Building the Kantorovich potential of three electrons on 6 sites of a kagome lattice

A finite lattice model has three electrons, at most one per site. Along two unit vectors at 60°, the sites are A (2,0), B (0,1), C (1,1), D (2,1), E (3,1), F (2,2):

     A
  B C D E
       F

The screened pair energy 200 exp(−r/2)/r is rounded to w = 121, 49, 37, 20, 15 at squared distances r² = 1, 3, 4, 7, 9. The mean occupations are ρ = A 0.6, B 0.1, C 0.8, D 0.9, E 0.3, F 0.3. A plan is a mixture of configurations (lists of occupied sites) with these means, and V is the least mean repulsion of any plan. No quantum state with these occupations has less.

The pair energies are
   B   C   D   E   F
A 49 121 121  49  37
B    121  37  15  20
C        121  37  49
D            121 121
E                121

Given any potential u on the sites, call a configuration's repulsion minus its sum of u its net energy. If c is the lowest of the 20 net energies, averaging gives V ≥ c + Σ u_i ρ_i. Start from the Hartree potential Σ_{j≠i} w_ij ρ_j, rounded: u = A 236, B 170, C 219, D 246, E 206, F 209. The lowest is ABF, with c = 106 − 236 − 170 − 209 = −509, so V ≥ −509 + 679.7 = 170.7.

If every lowest configuration has at most k electrons in a set S, but ρ(S) > k, raising u on S by δ gains δ(ρ(S) − k), until a fuller configuration ties. Each step scans many sets for an S with a large gain. It lists the configurations that are lowest, then one that ties with them soonest and its present net energy.
1. S = CD has ρ = 1.7 but gets none from ABF. ACF has 1 there, at 207 − 236 − 219 − 209 = −457, so δ = 52. Now u = (236, 170, 271, 298, 206, 209), c = −509, V ≥ 259.1.
2. S = ACD has ρ = 2.3 but gets at most 2 from ABF, ACF. ACD has 3 there, at 363 − 236 − 271 − 298 = −442, so δ = 67. Now u = (303, 170, 338, 365, 206, 209), c = −643, V ≥ 279.2.
3. S = BDEF has ρ = 1.6 but gets 1 from ACD, ACF. ABD has 2 there, at 207 − 303 − 170 − 365 = −631, so δ = 12. Now u = (303, 182, 338, 377, 218, 221), c = −655, V ≥ 286.4.
4. S = ADEF has ρ = 2.1 but gets 2 from ABD, ACD, ACF. ADF has 3 there, at 279 − 303 − 377 − 221 = −622, so δ = 33. Now u = (336, 182, 338, 410, 251, 254), c = −721, V ≥ 289.7.
5. S = BCDF has ρ = 2.1 but gets 2 from ABD, ACD, ACF, ADF. CDF has 3 there, at 291 − 338 − 410 − 254 = −711, so δ = 10. Now u = (336, 192, 348, 420, 251, 264), c = −741, V ≥ 290.7.
6. S = E has ρ = 0.3 but gets none from ABD, ACD, ACF, ADF, CDF. CDE has 1 there, at 279 − 348 − 420 − 251 = −740, so δ = 1. Now u = (336, 192, 348, 420, 252, 264), c = −741, V ≥ 291.

The lowest configurations can now be mixed into ρ, and such a plan attains the bound:
probability | configuration | repulsion | sum of u
0.3 | ACD | 121 + 121 + 121 = 363 | 1104
0.3 | CDE | 121 + 37 + 121 = 279 | 1020
0.1 | ABD | 49 + 121 + 37 = 207 | 948
0.1 | ACF | 121 + 37 + 49 = 207 | 948
0.1 | ADF | 121 + 37 + 121 = 279 | 1020
0.1 | CDF | 121 + 49 + 121 = 291 | 1032
Hence V = 0.3·363 + 0.3·279 + 0.1·207 + 0.1·207 + 0.1·279 + 0.1·291 = 291, which is 48.89 below the mean field, Σ_{i<j} w_ij ρ_i ρ_j = 339.89. Relative to that 48.89, the gap was 246% initially, 65% after step 1, 9.4% after step 3 and 0.61% after step 5.